Random isotopes in a harmonic four-dimensional hypercubic lattice: the zero-point energy

Atoms of mass 1 on the infinite four-dimensional hypercubic lattice have one displacement x each. A site has 8 neighbours. A bond costs ½K(x_i − x_j)², with K = 1. Independently, with probability 1/2, each atom has its mass multiplied by 4.
Bound the quantum ground-state energy per atom, e, with ħ = 1.

Bounds and ranges, including those in percent, are rounded outwards (lower ends down, upper ends up). Gaps and other percentages come from the printed bounds.

Let ξ = 1 or 1/4 be the factor on an atom's inverse mass, so that ξ_k = ⟨ξᵏ⟩ = 5/8, 17/32, 65/128, 257/512, 1025/2048. With D the force-constant matrix in mass-weighted coordinates, e = ½ tr √D per atom. This is 1.388655 to 1.388855 if every ξ = 1, and 0.694327 to 0.694428 if every ξ = 1/4. It is jointly concave in the ξ's and, as a trace norm, jointly convex in their square roots. By Jensen's inequality, the uniform crystal with ξ = 5/8 gives e ≤ 1.09799, and that with ξ = 9/16 = ⟨√ξ⟩² gives e ≥ 1.04149. The latter is also the energy of two pure domains, up to rounding.

At most μ₀ = 1 mode per atom can have ω > 0. The moments μ_k = tr Dᵏ per atom are sums over closed walks on the atoms. Staying has the weight 8/m, and stepping along a bond −K/m. Using one atom j times brings a factor ξ_j:
μ₁ = 8ξ₁ = 5
μ₂ = 64ξ₂ + 8ξ₁² = 297/8
μ₃ = 512ξ₃ + 192ξ₁ξ₂ = 1295/4
μ₄ = 4096ξ₄ + 2048ξ₁ξ₃ + 1032ξ₂² + 112ξ₁²ξ₂ + 48ξ₁⁴ = 775123/256
μ₅ = 32768ξ₅ + 20480ξ₁ξ₄ + 20800ξ₂ξ₃ + 2240ξ₁²ξ₃ + 2240ξ₁ξ₂² + 1920ξ₁³ξ₂ = 3779175/128

Now 2e sums ω over the modes, and μ_k sums ω²ᵏ. By Hölder's inequality, e ≤ ½√(μ₀μ₁) ≤ 1.1181 and e ≥ ½√(μ₁³/μ₂) ≥ 0.9174. Polynomials that are nonnegative for ω ≥ 0 and have no odd power beyond ω, summed over the modes, do better:
(ω − 1.5)²(ω − 3)²(ω² + 9ω + 24.75) = ω⁶ − 27ω⁴ + 379.6875ω² − 820.125ω + 501.1875 ≥ 0, so 1640.25e ≤ 501.1875μ₀ + 379.6875μ₁ − 27μ₂ + μ₃, or e ≤ 1.0493.
ω(ω − 2)²(ω − 3)²(31ω³ + 310ω² + 1111ω + 1500) = 31ω⁸ − 842ω⁶ + 8623ω⁴ − 50004ω² + 54000ω ≥ 0, so 108000e ≥ 50004μ₁ − 8623μ₂ + 842μ₃ − 31μ₄, or e ≥ 1.0057.

Such polynomials with n double roots need the moments up to μ_2n, and the best roots are Gauss nodes. The moments are exact, from an expansion in the fluctuations of ξ with the listed number of terms.
n | μ_2n/μ_(2n−1) | terms | e ≥ | e ≤ | gap/upper bound | seconds from n − 1 to n
2 | 9.35 | 474 | 1.0097 | 1.0492 | 3.8% | 0.002
3 | 10.1 | 5416 | 1.0356 | 1.0442 | 0.82% | 0.008
4 | 10.6 | 58374 | 1.0399 | 1.0434 | 0.34% | 0.1
5 | 10.9 | 615730 | 1.04142 | 1.04299 | 0.15% | 1
The moments haven't caught up with the lower bound from uniform crystals, and 1.04149 ≤ e ≤ 1.04299.

The random mixture lies at most 0.15% above two pure domains. At other probabilities, with n = 4 or the domains for the lower bound:
probability | μ₁ | μ₂ | e ≥ | e ≤ | excess over domains
0.1 | 7.4 | 64.845 | 1.31922 (domains) | 1.32009 | at most 0.066%
0.25 | 6.5 | 54.28125 | 1.21507 (domains) | 1.21650 | at most 0.12%
0.75 | 3.5 | 20.53125 | 0.86790 (domains) | 0.86936 | at most 0.17%
0.9 | 2.6 | 10.845 | 0.76375 (domains) | 0.76469 | at most 0.13%